Four electrons in a double well, in one dimension

Four electrons (ħ = m = 1) move in the continuum on the whole line, in the potential v(x) = −5 exp(−(x + 1.5)²) − 5.5 exp(−(x − 1.5)²). They have the softened Coulomb repulsion w(r) = 1/√(r² + 0.25). E is the lowest singlet.

Bounds, including those on v, orbital energies and Onsager's cost, are rounded outwards (lower ones down, upper ones up). Gaps and the percentage recovered come from the printed numbers.

Cutting the line at ±6 with Neumann conditions can only lower E, and v ≥ −0.001 outside. With one, two, three or four electrons out there, their repulsion dropped and the rest bounded as below, the energy is at least −9.576 − 0.001 = −9.577, −7.313 − 2 × 0.001 = −7.315, −4.040 − 3 × 0.001 = −4.043 or −4 × 0.001 = −0.004. So a lower bound for |x| < 6 holds on the whole line, up to −9.577.

Inside the cuts, orbitals 1 to 5 have energies of at least −4.040, −3.617, −1.669, −1.216, −0.160. Dropping w gives E ≥ −2 × 4.040 − 2 × 3.617 = −15.314.

Onsager: w is positive definite, so the four electrons with countercharges 1.6 and 1.6 at −1.5 and 1.5 have energy ≥ 0, self-terms included. In place of their repulsion, v gains 1.6w(|x + 1.5|) + 1.6w(|x − 1.5|), at a cost of ½(4 + 1.6² + 1.6²)w(0) + 2.56w(3) ≤ 9.962. The new levels inside the cuts give E ≥ −2 × 0.954 − 2 × 0.558 − 9.962 = −12.986, recovering 55% of w's effect (about 4.24).

A preliminary trial state gives E ≤ −11.06. Bazley's inequality w ≥ P[P(w + c)⁻¹P]⁻¹P − c holds for any projection P and shift c > 0. If P keeps the orbital products with energy under the cutoff −11.06 + 6c, all others stay at or above −11.06, and a finite matrix gives the bound. Projected singly, the pairs in the orbitals (1,1,2,2), even or odd under exchange, would trade means for harmonic means:
pair | number | ⟨w⟩ | 1/⟨1/(w + 0.2)⟩ − 0.2
(1,1) even | 1 | 1.467 | 1.337
(1,2) odd | 3 | 0.353 − 0.005 ≈ 0.348 | 0.336
(1,2) even | 1 | 0.353 + 0.005 ≈ 0.358 | 0.339
(2,2) even | 1 | 1.451 | 1.311
First order is about −15.314 + 1.467 + 3 × 0.348 + 0.358 + 1.451 ≈ −10.994. The cutoff −9.86 keeps 26 singlets and gives −11.160. The best trial state's main configurations in the first eight orbitals have these uncertified weights.
orbitals | energy | in that matrix's lowest state | in the best trial state
(1,1,2,2) | −2 × 4.040 − 2 × 3.617 = −15.314 | 0.9827 | 0.9771
(1,1,2,4) | −2 × 4.040 − 3.617 − 1.216 = −12.913 | 0.0048 | 0.0047
(1,2,2,3) | −4.040 − 2 × 3.617 − 1.669 = −12.943 | 0.0033 | 0.0029
(1,2,2,5) | −4.040 − 2 × 3.617 − 0.160 = −11.434 | 0.0011 | 0.0022
(1,1,2,5) | −2 × 4.040 − 3.617 − 0.160 = −11.857 | 0.0013 | 0.0020
(1,2,2,4) | −4.040 − 2 × 3.617 − 1.216 = −12.490 | 0.0013 | 0.0014
(1,1,4,4) | −2 × 4.040 − 2 × 1.216 = −10.512 | 0.0008 | 0.0013
all others | – | 0.0047 | 0.0084

Rayleigh–Ritz with walls at ±6 gives upper bounds, and gaps are relative to w's effect, 4.24.
c | cutoff | Neumann states | lower | upper | gap | time
0.2 | −9.86 | 26 | −11.16 | −11.05 | 2.6% | 50 ms
0.5 | −8.06 | 73 | −11.119 | −11.065 | 1.3% | 60 ms
1 | −5.06 | 276 | −11.092 | −11.070 | 0.52% | 0.11 s
1.5 | −2.06 | 758 | −11.0819 | −11.0723 | 0.23% | 0.40 s
So −11.0819 ≤ E ≤ −11.0723. The trial state has ⟨Σw⟩ ≈ 4.15 and largest natural occupations 1.994, 1.993, 0.006, 0.005, with 2.00 and 2.00 electrons nearest to x = −1.5 and 1.5.

Other repulsions give:
w | E
0.1/√(r² + 0.25) | [−14.88086, −14.88067]
0.25/√(r² + 0.25) | [−14.2387, −14.2366]
0.5/√(r² + 0.25) | [−13.1765, −13.1712]
1.5/√(r² + 0.25) | [−9.041, −9.019]